The one-dimensional soft-Coulomb model of H–He–H

Four electrons on a continuous line repel by w(r) = 1/√(r² + 1), in atomic units. Fixed nuclei of charges 1, 2 and 1 at x = −2.75, 0.25 and 2.75 attract each with v(x) = −1/√((x + 2.75)² + 1) − 2/√((x − 0.25)² + 1) − 1/√((x − 2.75)² + 1). E is the lowest singlet. Nuclear repulsion is not included.

Bounds, including those on v, orbital energies and Onsager's cost, are rounded outwards (lower ones down, upper ones up). Gaps and the percentage recovered come from the printed numbers.

Cutting the line at ±13 with Neumann conditions can only lower E, and v ≥ −0.317 outside. With one, two, three or four electrons out there, their repulsion dropped and the rest bounded as below, the energy is at least −4.655 − 0.317 = −4.972, −3.778 − 2 × 0.317 = −4.412, −2.229 − 3 × 0.317 = −3.180 or −4 × 0.317 = −1.268. So a lower bound for |x| < 13 holds on the whole line, up to −4.972.

At the nuclei, v(−2.75) = −1 − 2/√10 − 1/√31.25 = −1.811, v(0.25) = −1/√10 − 2 − 1/√7.25 = −2.688 and v(2.75) = −1/√31.25 − 2/√7.25 − 1 = −1.922. Inside the cuts, orbitals 1 to 5 have energies of at least −2.229, −1.691, −1.430, −1.066, −0.778. Dropping w gives E ≥ −2 × 2.229 − 2 × 1.691 = −7.840.

Onsager: w is positive definite, so the four electrons with countercharges 1, 1.4 and 1 at −2.75, 0.25 and 2.75 have energy ≥ 0, self-terms included. In place of their repulsion, v becomes −0.6/√((x − 0.25)² + 1), at a cost of ½(4 + 1² + 1.4² + 1²)w(0) + 1.4w(2.5) + 1.4w(3) + w(5.5) ≤ 5.122. The new levels inside the cuts give E ≥ −2 × 0.367 − 2 × 0.122 − 5.122 = −6.100, recovering 64% of w's effect (about 2.72).

A preliminary trial state gives E ≤ −5.11. Bazley's inequality w ≥ P[P(w + c)⁻¹P]⁻¹P − c holds for any projection P and shift c > 0. If P keeps the orbital products with energy under the cutoff −5.11 + 6c, all others stay at or above −5.11, and a finite matrix gives the bound. Projected singly, the pairs in the orbitals (1,1,2,2), even or odd under exchange, would trade means for harmonic means:
pair | number | ⟨w⟩ | 1/⟨1/(w + 0.02)⟩ − 0.02
(1,1) even | 1 | 0.727 | 0.650
(1,2) odd | 3 | 0.520 − 0.092 ≈ 0.428 | 0.377
(1,2) even | 1 | 0.520 + 0.092 ≈ 0.612 | 0.515
(2,2) even | 1 | 0.509 | 0.370
First order is about −7.840 + 0.727 + 3 × 0.428 + 0.612 + 0.509 ≈ −4.708. The cutoff −4.99 keeps 170 singlets and gives −5.131. The best trial state's main configurations in the first eight orbitals have these uncertified weights.
orbitals | energy | in that matrix's lowest state | in the best trial state
(1,1,2,2) | −2 × 2.229 − 2 × 1.691 = −7.840 | 0.4645 | 0.4618
(1,1,2,4) | −2 × 2.229 − 1.691 − 1.066 = −7.215 | 0.2549 | 0.2534
(1,1,3,3) | −2 × 2.229 − 2 × 1.430 = −7.318 | 0.1239 | 0.1205
(1,2,2,3) | −2.229 − 2 × 1.691 − 1.430 = −7.041 | 0.0430 | 0.0470
(1,1,2,3) | −2 × 2.229 − 1.691 − 1.430 = −7.579 | 0.0337 | 0.0337
(1,1,3,5) | −2 × 2.229 − 1.430 − 0.778 = −6.666 | 0.0250 | 0.0245
(1,1,4,4) | −2 × 2.229 − 2 × 1.066 = −6.590 | 0.0197 | 0.0196
all others | – | 0.0353 | 0.0395

Rayleigh–Ritz with walls at ±13 gives upper bounds, and gaps are relative to w's effect, 2.72.
c | cutoff | Neumann states | lower | upper | gap | time
0.02 | −4.99 | 170 | −5.131 | −5.114 | 0.63% | 0.16 s
0.15 | −4.21 | 443 | −5.1225 | −5.1159 | 0.24% | 0.32 s
0.3 | −3.31 | 1103 | −5.1195 | −5.1166 | 0.11% | 1.5 s
With fewer states, Neumann cuts at ±4 give −5.304 inside but only −6.369 outside, and walls there give −4.760. Neumann cuts at ±8 give −5.122 inside but only −5.191 outside, and walls there give −5.115. Altogether −5.1195 ≤ E ≤ −5.1166.

Moving the three nuclei gives:
spacings | nuclear repulsion | that plus E
2, 1.5 | 2w(1.5) + 2w(2) + w(3.5) = 2.2785 | [−3.5020, −3.4956]
2.5, 2 | 2w(2) + 2w(2.5) + w(4.5) = 1.8541 | [−3.5674, −3.5621]
3, 2.5 | 2w(2.5) + 2w(3) + w(5.5) = 1.55412 | [−3.5654, −3.5624]
3.5, 3 | 2w(3) + 2w(3.5) + w(6.5) = 1.3340 | [−3.5619, −3.5552]
4.5, 4 | 2w(4) + 2w(4.5) + w(8.5) = 1.0358 | [−3.5687, −3.5617]
So along this path the total has a local minimum between (2, 1.5) and (3.5, 3).